Keeping one direction of a positive remainder for a sech-type well in two-dimensional hyperbolic space

(a) A particle in two-dimensional hyperbolic space of curvature −1 has H = −∇² + V with V = −8 sech²r − 4 sech⁴r (ħ²/2m = 1), where r is the distance from a fixed point. E₀ is its lowest energy. Compare V with a solvable potential, then improve that bound by the Cauchy–Schwarz inequality.
(b) As in (a), with V = −8 sech²r − 6 sech⁴r.
(c) As in (a), with V = −8 sech²r − 16 sech⁴r.

Bounds are rounded outwards (lower ones down, upper ones up). Percentages come from the rounded numbers as printed.

(a) The ground state has no node, so work among radial states. Here ∇²ψ = ψ″ + ψ′ coth r, with weight sinh r. Put y = sech²r ∈ (0, 1], so that y′ = −2y tanh r, tanh²r = 1 − y and V = −8y − 4y².

With the Pöschl–Teller potential V₀ = −475y/36, H₀ has levels eₙ = 1/4 − (8/3 − 2n)² for n < 4/3, and a continuum from 1/4. It has φ = (sech r)^(19/6) at energy e₀ = −247/36 and a gap Δ = 20/3 above it. The remainder P = V − V₀ is nonnegative,
  V − V₀ = 187y/36 − 4y² = y(187/36 − 4y) ≥ 0
and dropping it gives E₀ ≥ −247/36.

Keep instead P ≥ |Pφ⟩⟨Pφ|/⟨P⟩ and H₀ ≥ e₀ + Δ(1 − |φ⟩⟨φ|). Their sum exceeds e₀ by at least the lower eigenvalue δ of a 2 × 2 matrix on the span of φ and Pφ, with trace Δ + ⟨P²⟩/⟨P⟩ and determinant Δ⟨P⟩. Averaging over the normalized φ², ⟨yⁿ⁺¹⟩/⟨yⁿ⟩ = (3n + 8)/(3n + 11), so ⟨y⟩ = 8/11, ⟨y²⟩ = 4/7, ⟨y³⟩ = 8/17 and ⟨y⁴⟩ = 2/5. Then
  ⟨P⟩ = ⟨187y/36 − 4y²⟩ = 34/9 − 16/7 = 94/63
  ⟨P²⟩ = ⟨34969y²/1296 − 374y³/9 + 16y⁴⟩ = 34969/2268 − 176/9 + 32/5 = 25661/11340
  trace = 20/3 + (25661/11340)/(94/63) = 138461/16920 and determinant = 1880/189
so E₀ ≥ −247/36 + δ = −247/36 + 138461/33840 − √((138461/33840)² − 1880/189) > −5.37609. From above, φ itself gives E₀ ≤ −247/36 + 94/63 = −451/84 < −5.36904.

Take ψ = (1 + y/3)φ with φ = (sech r)^(17/6), so that ψ′/φ = (−17/6 − 29y/18) tanh r. Averaging over the normalized φ², ⟨yⁿ⁺¹⟩/⟨yⁿ⟩ = (3n + 7)/(3n + 10), so ⟨y⟩ = 7/10, ⟨y²⟩ = 7/13, ⟨y³⟩ = 7/16 and ⟨y⁴⟩ = 7/19. Then
  norm = ⟨1 + 2y/3 + y²/9⟩ = 1 + 7/15 + 7/117 = 893/585
  kinetic = ⟨289/36 + 119y/108 − 2117y²/324 − 841y³/324⟩ = 289/36 + 833/1080 − 14819/4212 − 5887/5184 = 465587/112320
  potential = ⟨−8y − 28y²/3 − 32y³/9 − 4y⁴/9⟩ = −28/5 − 196/39 − 14/9 − 28/171 = −15246/1235
and E₀ ≤ (465587/112320 − 15246/1235)/(893/585) < −5.37162.

So −5.37609 ≤ E₀ ≤ −5.37162, a gap of 0.080% of the binding energy (5.62 below the continuum at 1/4). Numerically (uncertified) E₀ ≈ −5.371752. On the same scale the lower bounds −6.86112 and −5.37609 miss it by 27% and 0.077%, and the upper bounds −5.36904 and −5.37162 by 0.048% and 0.0023%. The projection recovers 99.7% of what dropping P lost.

(b) Put y = sech²r ∈ (0, 1], so that y′ = −2y tanh r, tanh²r = 1 − y and V = −8y − 6y².

With the Pöschl–Teller potential V₀ = −63y/4, H₀ has levels eₙ = 1/4 − (3 − 2n)² for n < 3/2, and a continuum from 1/4. It has φ = (sech r)^(7/2) at energy e₀ = −35/4 and a gap Δ = 8 above it. The remainder P = V − V₀ is nonnegative,
  V − V₀ = 31y/4 − 6y² = y(31/4 − 6y) ≥ 0
and dropping it gives E₀ ≥ −35/4.

Averaging over the normalized φ², ⟨yⁿ⁺¹⟩/⟨yⁿ⟩ = (n + 3)/(n + 4), so ⟨y⟩ = 3/4, ⟨y²⟩ = 3/5, ⟨y³⟩ = 1/2 and ⟨y⁴⟩ = 3/7. Then
  ⟨P⟩ = ⟨31y/4 − 6y²⟩ = 93/16 − 18/5 = 177/80
  ⟨P²⟩ = ⟨961y²/16 − 93y³ + 36y⁴⟩ = 2883/80 − 93/2 + 108/7 = 2781/560
  trace = 8 + (2781/560)/(177/80) = 4231/413 and determinant = 177/10
so E₀ ≥ −35/4 + δ = −35/4 + 4231/826 − √((4231/826)² − 177/10) > −6.54967. From above, φ itself gives E₀ ≤ −35/4 + 177/80 = −523/80 = −6.5375.

Take ψ = (1 + 3y/5)φ with φ = sech³r, so that ψ′/φ = (−3 − 3y) tanh r. Averaging over the normalized φ², ⟨yⁿ⁺¹⟩/⟨yⁿ⟩ = (2n + 5)/(2n + 7), so ⟨y⟩ = 5/7, ⟨y²⟩ = 5/9, ⟨y³⟩ = 5/11 and ⟨y⁴⟩ = 5/13. Then
  norm = ⟨1 + 6y/5 + 9y²/25⟩ = 1 + 6/7 + 1/5 = 72/35
  kinetic = ⟨9 + 9y − 9y² − 9y³⟩ = 9 + 45/7 − 5 − 45/11 = 488/77
  potential = ⟨−8y − 78y²/5 − 252y³/25 − 54y⁴/25⟩ = −40/7 − 26/3 − 252/55 − 54/65 = −59440/3003
and E₀ ≤ (488/77 − 59440/3003)/(72/35) = −25255/3861 < −6.54105.

So −6.54967 ≤ E₀ ≤ −6.54105, a gap of 0.13% of the binding energy (6.79 below the continuum at 1/4). Numerically (uncertified) E₀ ≈ −6.541363. On the same scale the lower bounds −8.75000 and −6.54967 miss it by 33% and 0.12%, and the upper bounds −6.53750 and −6.54105 by 0.057% and 0.0046%. The projection recovers 99.6% of what dropping P lost.

(c) Put y = sech²r ∈ (0, 1], so that y′ = −2y tanh r, tanh²r = 1 − y and V = −8y − 16y².

With the Pöschl–Teller potential V₀ = −30y, H₀ has levels eₙ = 1/4 − (9/2 − 2n)² for n < 9/4, and a continuum from 1/4. It has φ = sech⁵r at energy e₀ = −20 and a gap Δ = 14 above it. The remainder P = V − V₀ is nonnegative,
  V − V₀ = 22y − 16y² = y(22 − 16y) ≥ 0
and dropping it gives E₀ ≥ −20.

Averaging over the normalized φ², ⟨yⁿ⁺¹⟩/⟨yⁿ⟩ = (2n + 9)/(2n + 11), so ⟨y⟩ = 9/11, ⟨y²⟩ = 9/13, ⟨y³⟩ = 3/5 and ⟨y⁴⟩ = 9/17. Then
  ⟨P⟩ = ⟨22y − 16y²⟩ = 18 − 144/13 = 90/13
  ⟨P²⟩ = ⟨484y² − 704y³ + 256y⁴⟩ = 4356/13 − 2112/5 + 2304/17 = 53268/1105
  trace = 14 + (53268/1105)/(90/13) = 26728/1275 and determinant = 1260/13
so E₀ ≥ −20 + δ = −20 + 13364/1275 − √((13364/1275)² − 1260/13) > −13.1157. From above, φ itself gives E₀ ≤ −20 + 90/13 = −170/13 < −13.0769.

Take ψ = (1 + 2y)φ with φ = sech⁴r, so that ψ′/φ = (−4 − 12y) tanh r. Averaging over the normalized φ², ⟨yⁿ⁺¹⟩/⟨yⁿ⟩ = (2n + 7)/(2n + 9), so ⟨y⟩ = 7/9, ⟨y²⟩ = 7/11, ⟨y³⟩ = 7/13 and ⟨y⁴⟩ = 7/15. Then
  norm = ⟨1 + 4y + 4y²⟩ = 1 + 28/9 + 28/11 = 659/99
  kinetic = ⟨16 + 80y + 48y² − 144y³⟩ = 16 + 560/9 + 336/11 − 1008/13 = 40192/1287
  potential = ⟨−8y − 48y² − 96y³ − 64y⁴⟩ = −56/9 − 336/11 − 672/13 − 448/15 = −761432/6435
and E₀ ≤ (40192/1287 − 761432/6435)/(659/99) < −13.0844.

So −13.1157 ≤ E₀ ≤ −13.0844, a gap of 0.29% of the zero-point energy (10.9). Numerically (uncertified) E₀ ≈ −13.08630. On the same scale the lower bounds −20.0000 and −13.1157 miss it by 63% and 0.27%, and the upper bounds −13.0769 and −13.0844 by 0.086% and 0.017%. The projection recovers 99.6% of what dropping P lost.